Four bosons in a triple well, in one dimension

Four bosons (ħ = m = 1) move in the continuum on the whole line, in the potential v(x) = −4/cosh²(x + 2.75) − 4.5/cosh²(x + 0.25) − 4.5/cosh²(x − 2.75). They have the softened dipolar repulsion w(r) = 1/(r² + 0.5625)^(3/2). E is the lowest level, and E′ the second level.

Bounds, including those on v, orbital energies and Onsager's cost, are rounded outwards (lower ones down, upper ones up). Gaps come from the printed numbers.

Cutting the line at ±8 with Neumann conditions can only lower E, and v ≥ −0.001 outside. With one, two, three or four particles out there, their repulsion dropped and the rest bounded as below, the energy is at least −9.683 − 0.001 = −9.684, −6.764 − 2 × 0.001 = −6.766, −3.505 − 3 × 0.001 = −3.508 or −4 × 0.001 = −0.004. So a lower bound for |x| < 8 holds on the whole line, up to −9.684.

Inside the cuts, orbitals 1 to 4 have energies of at least −3.505, −3.302, −3.003, −1.774. Dropping w gives E ≥ −4 × 3.505 = −14.020.

Onsager: w is positive definite, so the four particles with countercharges 0.7, 1 and 0.8 at −2.75, −0.25 and 2.75 have energy ≥ 0, self-terms included. In place of their repulsion, v gains 0.7w(|x + 2.75|) + w(|x + 0.25|) + 0.8w(|x − 2.75|), at a cost of ½(4 + 0.7² + 1² + 0.8²)w(0) + 0.7w(2.5) + 0.8w(3) + 0.56w(5.5) ≤ 7.335. The new levels inside the cuts give E ≥ −4 × 2.066 − 7.335 = −15.599, worse than dropping w.

A preliminary trial state gives E ≤ −11.8. Bazley's inequality w ≥ P[P(w + c)⁻¹P]⁻¹P − c holds for any projection P and shift c > 0. If P keeps the orbital products with energy under the cutoff −11.8 + 6c, all others stay at or above −11.8, and a finite matrix gives the bound. Projected singly, the pairs in the orbitals (1,1,1,1), even or odd under exchange, would trade means for harmonic means:
pair | number | ⟨w⟩ | 1/⟨1/(w + 0.2)⟩ − 0.2
(1,1) even | 6 | 1.171 | 0.585
First order is about −14.020 + 6 × 1.171 ≈ −6.994. The cutoff −10.6 keeps 41 states and gives −12.133. The best trial state's main configurations in the first eight orbitals have these uncertified weights.
orbitals | energy | in that matrix's lowest state | in the best trial state
(1,1,2,3) | −2 × 3.505 − 3.302 − 3.003 = −13.315 | 0.6459 | 0.6581
(1,1,1,2) | −3 × 3.505 − 3.302 = −13.817 | 0.2217 | 0.1823
(1,1,1,3) | −3 × 3.505 − 3.003 = −13.518 | 0.0636 | 0.0606
(1,1,1,1) | −4 × 3.505 = −14.020 | 0.0245 | 0.0195
(1,1,2,4) | −2 × 3.505 − 3.302 − 1.774 = −12.086 | 0.0140 | 0.0185
(1,2,2,3) | −3.505 − 2 × 3.302 − 3.003 = −13.112 | 0.0112 | 0.0082
(2,3,3,3) | −3.302 − 3 × 3.003 = −12.311 | 0.0023 | 0.0056
all others | – | 0.0168 | 0.0472

Rayleigh–Ritz with walls at ±8 gives upper bounds, and gaps are relative to w's effect, 2.16.
c | cutoff | Neumann states | lower | upper | gap | time
0.2 | −10.6 | 41 | −12.14 | −11.75 | 18% | 60 ms
0.5 | −8.8 | 126 | −11.96 | −11.83 | 6.0% | 90 ms
1 | −5.8 | 489 | −11.892 | −11.853 | 1.8% | 0.25 s
1.5 | −2.8 | 1353 | −11.872 | −11.857 | 0.69% | 1.4 s
At the fixed cutoff −5.8, c = 0.05 gives −11.966, c = 0.5 gives −11.908, c = 1 gives −11.892 and c = 1.1 gives only the omitted states' −5.8 − 6 × 1.1 = −12.4. Altogether −11.872 ≤ E ≤ −11.857.

The same method encloses the other states.
state | bound without w (inside the cuts) | main orbitals and weight | lower | upper | minus E
second level | −13.817 | (1,2,2,3), 61% | −11.625 | −11.606 | [0.232, 0.266]
third level | −13.614 | (1,2,3,3), 74% | −11.212 | −11.163 | [0.645, 0.709]

Other repulsions give:
w | E | E′ − E
0.1/(r² + 0.5625)^(3/2) | [−13.5094, −13.5059] | [0.1488, 0.1567]
0.25/(r² + 0.5625)^(3/2) | [−13.107, −13.095] | [0.143, 0.168]
0.5/(r² + 0.5625)^(3/2) | [−12.642, −12.621] | [0.181, 0.230]
1.5/(r² + 0.5625)^(3/2) | [−11.229, −11.191] | [0.188, 0.323]